Ising model on the triangular bilayer, with J₁, J₁′, J₃, W₁, W₂ and h

The infinite triangular bilayer consists of the integer points (x, y, z) with z = 0 or 1, with metric R² = x² + xy + y² + z². Each site has a spin σ = ±1, and H = Σ J σᵢσⱼ + Σ W σᵢσⱼσₖ − Σ h σᵢ, counting each pair once, with couplings labelled by symmetry class. W₁ acts on every image of the equilateral triangle (0,0,0), (1,0,0), (0,1,0) (2 per site). W₂ acts on every image of the right triangle (0,0,0), (1,0,0), (0,0,1) (6 per site).

class | R² | example | pairs per site
1 | 1 | (0,0,0) to (1,0,0), Δz = 0 | 3
1′ | 1 | (0,0,0) to (0,0,1), Δz = ±1 | 1/2
3 | 3 | (0,0,0) to (1,1,0) | 3

Bound the ground-state energy per site, E₀, for (J₁, J₁′, J₃, W₁, W₂, h) = (−8, 5, 2, −4, 4, 18), (4, −1, 2, 1, −1, 5) and (5, 3, 1, −1, 1, 32).

With spatial averages M = ⟨σ⟩, C = ⟨σᵢσⱼ⟩ and T = ⟨σᵢσⱼσₖ⟩, the energy per site is E = 3J₁C₁ + (1/2)J₁′C₁′ + 3J₃C₃ + 2W₁T₁ + 6W₂T₂ − hM. An inequality that holds in every state of a small cluster can be averaged over all the cluster's symmetry images. That makes it a linear constraint on these moments in any configuration, periodic or not. Below, a, b, c, … are the values on a cluster's sites, in order, and brackets give the classes of their pairs. Each step adds a constraint that the last optimum violates, and minimizes E again. The steps were picked from a wider search, with the final certificate known.

For (−8, 5, 2, −4, 4, 18), E = −18M − 24C₁ + (5/2)C₁′ + 6C₃ − 8T₁ + 24T₂. Term by term, E ≥ −165/2 at the moments (M, C₁, C₁′, C₃, T₁, T₂) = (1, 1, −1, −1, 1, −1).
On the pair a (0,0,0), b (1,1,0) [in class 3], L₁ = ⟨(1−a)(1−b)⟩ = 1 − 2M + C₃ ≥ 0. It was −2 at the last optimum; now linear programming gives E ≥ −141/2 at (1, 1, −1, 1, 1, −1).
On (0,0,0), (0,0,1) [in class 1′], L₂ = ⟨(1−a)(1−b)⟩ = 1 − 2M + C₁′ ≥ 0. It was −2; now E ≥ −131/2 at (1, 1, 1, 1, 1, −1).
On the right triangle a (0,0,0), b (1,0,0), c (0,0,1) [ab in class 1; abc in T₂], ⟨(1−a)(1+b)(1−c) + (1+a)(1−b)(1−c)⟩ = 2 − 2M − 2C₁ + 2T₂, so L₃ = 1 − M − C₁ + T₂ ≥ 0. It was −2; now E ≥ −93/2 at (−1, 1, −1, −1, 1, −1).
On (2,0,0), (0,1,0), (1,2,0) [all pairs in class 3], ⟨(a+b+c)²⟩ = 3 + 6C₃ ≥ 1, as the sum is odd, so L₄ = 1 + 3C₃ ≥ 0. It was −2; now E ≥ −85/2 at (−1, 1, −1, −1/3, 1, −1).
On (0,0,0), (1,0,0), (0,1,0), add these lines, whose means follow the arrows:
  a + b + c → 3M
  −(ab + ac + bc) → −3C₁
  −3abc → −3T₁
Over 2³ states the least sum is −3, so L₅ = 1 + M − C₁ − T₁ ≥ 0. It was −2; now E ≥ −73/2 at (0, 0, −1, −1/3, 1, −1).
On (0,0,0), (1,0,0), (0,0,1) [ac in class 1′; abc in T₂], ⟨(1−a)(1+b)(1−c) + (1+a)(1+b)(1+c)⟩ = 2 + 2M + 2C₁′ + 2T₂, so L₆ = 1 + M + C₁′ + T₂ ≥ 0. It was −1; now E ≥ −343/10 at (1/5, 1/5, −3/5, −1/3, 1, −3/5).
On the rhombus a (0,0,0), b (1,0,0), c (0,1,0), d (1,1,0), add:
  ad → C₃
  −(abc + bcd) → −2T₁
Over 2⁴ states the least sum is −1, so L₇ = 1 + C₃ − 2T₁ ≥ 0. It was −4/3; now E ≥ −913/30 at (1/15, 11/15, −13/15, −1/3, 1/3, −1/5).
On the sites of L₇, add:
  a + d → 2M
  −(ab + ac + bd + cd) → −4C₁
  2ad → 2C₃
  −(abc + bcd) → −2T₁
Over 2⁴ states the least sum is −2, so L₈ = 1 + M − 2C₁ + C₃ − T₁ ≥ 0. It was −16/15; now E ≥ −1573/54 at (5/27, 7/27, −17/27, −1/3, 1/3, −5/9).
On a (0,0,0), b (1,0,0), c (0,1,0), d (0,0,1), e (1,0,1), add:
  c − (a + b) − 2(d + e) → −5M
  −(ab + ac + bc) → −3C₁
  ad + be → 2C₁′
  abc → T₁
  2(acd + bce) + abd + abe + ade + bde → 8T₂
Over 2⁵ states the least sum is −5, so L₉ = 5 − 5M − 3C₁ + 2C₁′ + T₁ + 8T₂ ≥ 0. It was −56/27; now E ≥ −107/4 at (1/4, 1/2, −1/2, 1/2, 3/4, −1/4).
The certificate is E + 107/4 = (3/16)L₂ + (59/4)L₃ + (1/32)L₅ + (25/8)L₇ + (23/8)L₈ + (37/32)L₉, in which no term is negative. From above, a search of periodic cells suggests σ = −1 only at (0,0,0), (1,0,0), (1,1,0), with periods (2,0,0), (0,2,0) (8-site cell). Per cell 6 of 24, 3 of 4 and 6 of 24 pairs are antiparallel, which matches the optimum, so E₀ = −107/4.
Relative to the ordering energy (a uniformly random configuration’s energy minus this one’s), 107/4, the gap went 208%, 164%, 145%, 74%, 59%, 36%, 28%, 14%, 8.9%, 0, and dropping one constraint reopens it to 0.73% (L₂), 55% (L₃), 0.049% (L₅), 15% (L₇), 12% (L₈) or 8.9% (L₉). As C₁′ = −1/2 + (5/8)L₂ − (3/2)L₃ + (7/16)L₅ − (1/4)L₇ + (1/4)L₈ + (3/16)L₉, any configuration within ε of E₀ has −1/2 − (6/59)ε ≤ C₁′ ≤ −1/2 + 14ε.

For (4, −1, 2, 1, −1, 5), E = −5M + 12C₁ − (1/2)C₁′ + 6C₃ + 2T₁ − 6T₂. With L₁ to L₉, E ≥ −145/6 at (1/3, −1, 1, −1/3, −1, 1).
On (0,0,0), (1,0,0) [in class 1], L₁₀ = ⟨(1−a)(1−b)⟩ = 1 − 2M + C₁ ≥ 0. It was −2/3; now E ≥ −45/2 at (0, −1, 1, −1/3, −1, 1).
On (0,0,0), (1,0,0), (0,1,0) [all pairs in class 1], (a+b+c)² ≥ 1 gives L₁₁ = 1 + 3C₁ ≥ 0. It was −2; now E ≥ −97/6 at (1/3, −1/3, 1, −1/3, −1, 1).
On the sites of L₃, ⟨(1−a)(1−b)(1−c) + (1+a)(1+b)(1−c)⟩ = 2 − 2M + 2C₁ − 2T₂, so L₁₂ = 1 − M + C₁ − T₂ ≥ 0. It was −2/3; now E ≥ −77/6 at (−1/3, −1/3, 1, −1/3, −1, 1).
On the sites of L₆, ⟨(1−a)(1+b)(1+c) + (1+a)(1+b)(1−c)⟩ = 2 + 2M − 2C₁′ − 2T₂, so L₁₃ = 1 + M − C₁′ − T₂ ≥ 0. It was −4/3; now E ≥ −73/6 at (1/3, −1/3, 1, −1/3, −1, 1/3).
On the sites of L₇, add:
  −(a + d) → −2M
  ab + ac + bd + cd → 4C₁
  2ad → 2C₃
  abc + bcd → 2T₁
Over 2⁴ states the least sum is −2, so L₁₄ = 1 − M + 2C₁ + C₃ + T₁ ≥ 0. It was −4/3; now E ≥ −65/6 at (−1/3, −1/3, −1/3, −1/3, −1/3, 1).
On a (1,−1,0), b (−1,0,0), c (0,0,0), d (0,1,0), e (0,0,1), add:
  −e → −M
  ac + bc + cd → 3C₁
  ab + ad + bd → 3C₃
  −(ace + bce + cde) → −3T₂
Over 2⁵ states the least sum is −2, so L₁₅ = 2 − M + 3C₁ + 3C₃ − 3T₂ ≥ 0. It was −8/3; now E ≥ −139/18 at (1/3, −1/3, 1, 1/9, −1/9, 1/3).
On a (0,0,0), b (1,0,0), c (0,1,0), d (1,1,0), e (1,0,1), add:
  −e → −M
  ab + ac + bc + bd + cd → 5C₁
  ad → C₃
  −(abe + bce + bde) → −3T₂
Over 2⁵ states the least sum is −2, so L₁₆ = 2 − M + 5C₁ + C₃ − 3T₂ ≥ 0. It was −8/9; now E ≥ −7 at (1/2, 0, 1, 0, −1/2, 1/2).
The certificate is E + 7 = (3/8)L₁ + (3/8)L₁₂ + 2L₁₄ + (7/8)L₁₅ + L₁₆ + (1/2)(1 − C₁′). Take σ = −1 only at (0,0,0), (0,0,1), with periods (2,0,0), (0,2,0) (8-site cell). Per cell 12 of 24, 0 of 4 and 12 of 24 pairs are antiparallel, which matches the optimum, so E₀ = −7.
Relative to the ordering energy, 7, the gap went 245%, 221%, 131%, 83%, 74%, 55%, 10%, 0, and dropping one constraint reopens it to 36% (L₁₄), 12% (L₁₅) or 10% (L₁₆). Dropping just L₁ or L₁₂ costs nothing. The simpler choice of σ = −1 only where y ≡ 0 mod 2 (4-site cell) has moments (0, −1/3, 1, −1/3, 0, 0), so the certificate's nonzero terms are L₁ = 2/3 and L₁₂ = 2/3, and it lies (3/8)·(2/3) + (3/8)·(2/3) = 1/2 above the lower bound.

For (5, 3, 1, −1, 1, 32), E = −32M + 15C₁ + (3/2)C₁′ + 3C₃ − 2T₁ + 6T₂. With L₁ to L₁₆, E ≥ −125/6 at (1/3, −1/3, −1/3, −1/3, 1/3, −1/2).
On (0,0,0), (1,0,0), (0,1,0) [all pairs in class 1; abc in T₁], L₁₇ = ⟨(1−a)(1−b)(1−c)⟩ = 1 − 3M + 3C₁ − T₁ ≥ 0. It was −4/3; now E ≥ −33/2 at (1/2, 0, 0, 0, −1/2, −1/4).
On a (0,0,0), b (1,0,0), c (0,1,0), d (0,0,1), e (1,0,1), f (0,1,1), add:
  −5(a + b + c + d + e + f) → −30M
  −3(ab + ac + bc + de + df + ef) → −18C₁
  2(ad + be + cf) → 6C₁′
  3(abc + def) → 6T₁
  3(abd + abe + acd + acf + ade + adf + bce + bcf + bde + bef + cdf + cef) → 36T₂
Over 2⁶ states the least sum is −24, so L₁₈ = 4 − 5M − 3C₁ + C₁′ + T₁ + 6T₂ ≥ 0. It was −1/2; now E ≥ −16 at (1/2, 0, 0, 0, −1/2, −1/6).
The certificate is E + 16 = (17/8)L₁ + (1/2)L₂ + (37/8)L₁₀ + (7/8)L₁₄ + (31/8)L₁₇ + L₁₈. Take σ = −1 only at (0,0,0), (1,1,1), with periods (2,0,0), (0,2,0) (8-site cell). Per cell 12 of 24, 2 of 4 and 12 of 24 pairs are antiparallel, which matches the optimum, so E₀ = −16.
Relative to the ordering energy, 16, the gap went 30%, 3.1%, 0, and dropping one constraint reopens it to 5.9% (L₁), 3.1% (L₂), 16% (L₁₀), 7.3% (L₁₄), 30% (L₁₇) or 3.1% (L₁₈). For general couplings the multipliers are (18J₃ + h − 6J₁ − J₁′ − 6W₁ − 6W₂)/8 on L₁, (J₁′ − 2W₂)/2 on L₂, (18W₁ + 5h − 6J₁ − 5J₁′ − 30J₃ − 30W₂)/8 on L₁₀, (6J₁ + J₁′ + 6J₃ + 6W₁ + 6W₂ − h)/8 on L₁₄, (6J₁ + J₁′ + 6J₃ − 10W₁ + 14W₂ − h)/8 on L₁₇ and W₂ on L₁₈. Varying J₁′ alone, the proof holds for 2 ≤ J₁′ ≤ 52/5.

The searches whose results were kept took 1 s.